Contact forces on a line: energy bounds for ABCD with masses 6 : 1 : 1 : 4

Particles on a continuous line, at zero total momentum, have H = Σpᵢ²/2mᵢ − Σgᵢⱼ δ(xᵢ − xⱼ), with ħ = 1, masses m_A = 6, m_B = 1, m_C = 1 and m_D = 4, and couplings g_AB = 4, g_AC = 2, g_AD = 0, g_BC = 1, g_BD = 1 and g_CD = 1. Bound the bottom E of the spectrum of ABCD, and test its stability.

Bounds given as decimals are rounded outwards (lower ones down, upper ones up), and decimal values of ε down. Percentages come from the printed numbers.

Pairs. If the kinetic energy is shared out as Σaᵢⱼpᵢⱼ², with pᵢⱼ conjugate to xᵢ − xⱼ, each attractive pair contributes at least −g²/4a. With μ the reduced mass, the naive a = 1/(6μ) drops the pairs' overall motion, and Hall and Post's a = (mᵢ + mⱼ)/(2μΣm) does not. Their optimized version also mixes spectators' momenta into each pᵢⱼ (particles are numbered alphabetically). Percentages are gaps to the best upper bound, relative to its size.
The attractive pairs AB, AC, BC, BD and CD get a = (7/36, 7/36, 1/3, 5/24, 5/24) and E ≥ −144/7 − 36/7 − 3/4 − 6/5 − 6/5 ≥ −28.87 (138%), or a = (49/144, 49/144, 1/6, 25/96, 25/96) and E ≥ −576/49 − 144/49 − 3/2 − 24/25 − 24/25 ≥ −18.12 (49%). With p₁₂ = (p₁ − p₂)/2 + (9/29)p₃ + (31/116)p₄, p₁₃ = (p₁ − p₃)/2 + (49/120)p₂ + (11/40)p₄, p₂₃ = (p₂ − p₃)/2 + (31/156)p₁ + (35/312)p₄, p₂₄ = (p₂ − p₄)/2 + (55/288)p₁ + (23/288)p₃ and p₃₄ = (p₃ − p₄)/2 − (7/358)p₁ − (6/179)p₂, the shares can be a = (0.5395, 0.3918, 0.2174, 0.2166, 0.2342), rounded down, and E ≥ −13.34 (10%).

Orderings. Cut space into the orderings of the particles, and split each contact's g into shares y and y′ for the two orderings that meet there. In one ordering, give the particles numbers u that step up by y from left to right. Completing the squares |∂ᵢΨ + 2mᵢuᵢΨ|², with Σmu shifted to 0, absorbs those shares and leaves the energy ε = −2[Σmu² − (Σmu)²/Σm], so E ≥ min ε. One choice is y = g/2. Another is Barta's, 2mᵢuᵢ = −∂ᵢ ln ψ for ψ = exp(−Σκᵢⱼ|xᵢ − xⱼ|) with κ = μg, and then ε is ψ's local energy. Mirror images are counted together.
Here κ = 24/7 (AB), 12/7 (AC), 0 (AD), 1/2 (BC), 4/5 (BD) and 4/5 (CD).
ordering | ε for y = g/2 | 2mu from ψ | its ε
ABCD | −377/8 | −36/7, 149/70, 99/70, 8/5 | −5.79
ABDC | −77/2 | −36/7, 149/70, 0, 211/70 | −9.02
ACBD | −161/8 | −36/7, 29/70, 219/70, 8/5 | −7.51
ACDB | −29/2 | −36/7, 29/70, 0, 331/70 | −13.47
ADBC | −17/8 | −36/7, −8/5, 261/70, 211/70 | −14.02
ADCB | −17/8 | −36/7, −8/5, 141/70, 331/70 | −15.74
BACD | −143/6 | −331/70, 12/7, 99/70, 8/5 | −12.75
BADC | −65/8 | −331/70, 12/7, 0, 211/70 | −15.97
BCAD | −131/24 | −331/70, −141/70, 36/7, 8/5 | −15.74
BDAC | −59/24 | −331/70, 0, 12/7, 211/70 | −15.97
CABD | −239/6 | −211/70, −12/7, 219/70, 8/5 | −10.01
CBAD | −137/8 | −211/70, −261/70, 36/7, 8/5 | −14.02
Halving is limited by ABCD, where u = (0, 2, 5/2, 3) and E ≥ −2[185/4 − (33/2)²/12] = −377/8 (288%). Barta's choice is limited by BADC, and gives E ≥ −15.97 (32%).

Best shares. Maximizing min ε, with y + y′ ≥ g at each contact, is a convex problem, whose solution is rounded here. The last column compares its multipliers with the orderings' probabilities in the best one-term trial state, each rounded so that they add up to 1.
ordering | y | ε | probability
ABCD | 1.86, −0.33, −0.28 | −12.37 | 0.054 / 0.086
ABDC | 1.82, −0.98, 1.28 | −12.38 | 0.079 / 0.080
ACBD | 0.85, 1.33, −0.97 | −12.34 | 0.044 / 0.060
ACDB | 0.78, −0.12, 1.97 | −12.44 | 0.046 / 0.037
ADBC | 0.1, 1.98, −0.24 | −12.40 | 0.060 / 0.050
ADCB | 0.09, 1.12, 1.24 | −12.31 | 0.042 / 0.033
BACD | 2.14, 0.8, −0.3 | −12.37 | 0.103 / 0.124
BADC | 2.18, −0.07, 1.3 | −12.32 | 0.138 / 0.116
BCAD | 1.26, 1.2, −0.09 | −12.36 | 0.087 / 0.079
BDAC | 2.12, 0.07, 1.22 | −12.35 | 0.104 / 0.082
CABD | 1.15, 1.91, −1.12 | −12.38 | 0.117 / 0.134
CBAD | −0.26, 2.09, −0.1 | −12.41 | 0.126 / 0.119
So E ≥ −12.44, and with six decimals in y, E ≥ −12.37 (2.0%, 0.09 s).

Upper bounds. The state exp(−Σ c × gap between neighbours) is continuous if each rate c depends only on the two groups that the gap separates, and an ordering then has weight Π1/c, as does its mirror image.
Barta's ψ has c = 36/7 (A|BCD), 331/70 (B|ACD), 211/70 (C|ABD), 8/5 (D|ABC), 211/70 (AB|CD), 331/70 (AC|BD) and 236/35 (AD|BC), and the weighted mean of its unrounded ε gives E ≤ −11.50. Rates (6.4, 4.4, 2.9, 2.7, 4.1, 5.8, 6.5) give −12.02, and a sum of six such terms gives −12.13 (6.2 s).

Result. The same method bounds the fragments, whose energies are the break-up thresholds. For the whole cluster, −12.37 ≤ E ≤ −12.13. The thresholds obey E(ABC) ≥ −9.97, E(ABD) ≥ −7.89, E(CD) + E(AB) ≥ −7.26 and E(ACD) ≥ −2.54, and the rest are no lower than the last, so ABCD is stable by at least 2.1.